Three lower bounds compared for a linear rotor in an axial field

(a) A linear rotor has H = L² + V with V = −(1/4) cos θ + 9 cos²θ − (1/4) cos³θ, in units of its rotational constant. E₀ is its lowest energy with L_z = 2. Bound E₀ by a solvable potential, by a factorization and by Temple's inequality.
(b) As in (a), with V = −(1/4) cos θ + 9 cos²θ − 4 cos³θ.

Bounds are rounded outwards (lower ones down, upper ones up), and energy variances are rounded up. Gaps, percentages and ratios of misses come from the rounded numbers as printed.

(a) Writing ψ = f(θ) sin²θ e^(2iϕ) turns H into −∇² + V on f, where ∇²f = f″ + 5f′ cot θ, with weight sin⁵θ, and V gains the constant 6. With c = cos θ ∈ [−1, 1] and the constant 6 included, V = −c³/4 + 9c² − c/4 + 6.

Without V, level n is n(n + 5). Since
  V − 239/40 = −c³/4 + 9c² − c/4 + 1/40 = (5/8)(c − 1/5)² + c²(67/8 − c/4) ≥ 0
min–max gives E₀ ≥ 239/40.

For real W(θ), integrating ‖f′ + Wf‖² by parts gives H = A†A + U, with A = d/dθ + W and U = V + div W − W², where div W = W′ + 5W cot θ. As A†A ≥ 0, E₀ ≥ inf U, and a number lies under U if the difference can be written with no negative term. With W = ac sin θ, U = a²c⁴ − c³/4 + (−a² + 7a + 9)c² − c/4 + 6 − a, and inf U is largest near a = −1.08. For W = −(9c/8) sin θ,
  div W = 9/8 − 63c²/8 and W² = 81c²/64 − 81c⁴/64
  U = 81c⁴/64 − c³/4 − 9c²/64 − c/4 + 57/8
  U − 7 = 81c⁴/64 − c³/4 − 9c²/64 − c/4 + 1/8 = (81/64)(c² − 8c/81 − 1/6)² + (49/207)(c − 69/112)² + 1919c²/59616 ≥ 0
so E₀ ≥ 7.

Let E₁ be the next level in this sector. Without V, level n is n(n + 5). Since
  V − 47/8 = −c³/4 + 9c² − c/4 + 1/8 = (1/8)(c − 1)² + c²(71/8 − c/4) ≥ 0
min–max gives E₁ ≥ 6 + 47/8 = 95/8. If E₁ ≥ ρ, then (H − E₀)(H − ρ) ≥ 0, so a state of mean energy η < ρ and variance σ² gives Temple's bounds η − σ²/(ρ − η) ≤ E₀ ≤ η.

For f = 1 − c²/2, (H − 7)f = c⁵/8 − 9c⁴/2 − c³/8 + 5c²/2 − c/4. Averaging over the normalized measure, ⟨cⁿ⁺²⟩/⟨cⁿ⟩ = (n + 1)/(n + 7) and odd moments vanish, so ⟨c²⟩ = 1/7, ⟨c⁴⟩ = 1/21, ⟨c⁶⟩ = 5/231, ⟨c⁸⟩ = 5/429 and ⟨c¹⁰⟩ = 1/143. Then
  ‖f‖² = ⟨c⁴/4 − c² + 1⟩ = 1/84 − 1/7 + 1 = 73/84
  (f, (H − 7)f) = ⟨−c⁷/16 + 9c⁶/4 + 3c⁵/16 − 23c⁴/4 + 5c²/2 − c/4⟩ = 15/308 − 23/84 + 5/14 = 61/462
  ‖(H − 7)f‖² = ⟨c¹⁰/64 − 9c⁹/8 + 647c⁸/32 + 7c⁷/4 − 1443c⁶/64 + 13c⁵/8 + 101c⁴/16 − 5c³/4 + c²/16⟩ = 1/9152 + 3235/13728 − 2405/4928 + 101/336 + 1/112 = 131/2288
so η = 7 + (61/462)/(73/84) = 5743/803 and σ² = (131/2288)/(73/84) − (122/803)² < 0.0428. Thus E₀ ≥ 5743/803 − 0.0428/(95/8 − 5743/803) > 7.1428.

So 7.1428 ≤ E₀ ≤ 7.1520, a gap of 0.13% of the height above the bottom of the well (7.15). Numerically (uncertified) E₀ ≈ 7.14953. On the same scale the lower bounds 5.9750, 7.0000 and 7.1428 miss it by 16%, 2.1% and 0.094%, and the upper by 0.035%. Here Temple's inequality comes 0.14953/0.00673 ≈ 22 times closer than the factorization.

(b) With c = cos θ ∈ [−1, 1] and the constant 6 included, V = −4c³ + 9c² − c/4 + 6.

Without V, level n is n(n + 5). Since
  V − 239/40 = −4c³ + 9c² − c/4 + 1/40 = (5/8)(c − 1/5)² + c²(67/8 − 4c) ≥ 0
min–max gives E₀ ≥ 239/40.

With W = ac sin θ, U = a²c⁴ − 4c³ + (−a² + 7a + 9)c² − c/4 + 6 − a, and inf U is largest near a = −0.679. For W = −(2c/3) sin θ,
  div W = 2/3 − 14c²/3 and W² = 4c²/9 − 4c⁴/9
  U = 4c⁴/9 − 4c³ + 35c²/9 − c/4 + 20/3
  U − 33/5 = 4c⁴/9 − 4c³ + 35c²/9 − c/4 + 1/15 = (15/64)(c − 8/15)² + c²(1 − c)(32/9 − 4c/9) + 19c²/192 ≥ 0
so E₀ ≥ 33/5 = 6.6.

Without V, level n is n(n + 5). Since
  V − 47/8 = −4c³ + 9c² − c/4 + 1/8 = (1/8)(c − 1)² + c²(71/8 − 4c) ≥ 0
min–max gives E₁ ≥ 6 + 47/8 = 95/8.

For f = 1 + c/6 − c²/2, (H − 7)f = 2c⁵ − 31c⁴/6 − 19c³/8 + 59c²/24 + 7c/12. Averaging over the normalized measure, ⟨cⁿ⁺²⟩/⟨cⁿ⟩ = (n + 1)/(n + 7) and odd moments vanish, so ⟨c²⟩ = 1/7, ⟨c⁴⟩ = 1/21, ⟨c⁶⟩ = 5/231, ⟨c⁸⟩ = 5/429 and ⟨c¹⁰⟩ = 1/143. Then
  ‖f‖² = ⟨c⁴/4 − c³/6 − 35c²/36 + c/3 + 1⟩ = 1/84 − 5/36 + 1 = 55/63
  (f, (H − 7)f) = ⟨−c⁷ + 35c⁶/12 + 335c⁵/144 − 163c⁴/24 − 325c³/144 + 23c²/9 + 7c/12⟩ = 25/396 − 163/504 + 23/63 = 83/792
  ‖(H − 7)f‖² = ⟨4c¹⁰ − 62c⁹/3 + 619c⁸/36 + 275c⁷/8 − 10039c⁶/576 − 5099c⁵/288 + 1885c⁴/576 + 413c³/144 + 49c²/144⟩ = 4/143 + 3095/15444 − 50195/133056 + 1885/12096 + 7/144 = 1502/27027
so η = 7 + (83/792)/(55/63) = 34461/4840 and σ² = (1502/27027)/(55/63) − (581/4840)² < 0.0493. Thus E₀ ≥ 34461/4840 − 0.0493/(95/8 − 34461/4840) > 7.1096.

So 7.1096 ≤ E₀ ≤ 7.1201, a gap of 0.15% of the height above the bottom of the well (7.12). Numerically (uncertified) E₀ ≈ 7.11854. On the same scale the lower bounds 5.9750, 6.6000 and 7.1096 miss it by 16%, 7.3% and 0.13%, and the upper by 0.022%. Here Temple's inequality comes 0.51854/0.00894 ≈ 58 times closer than the factorization.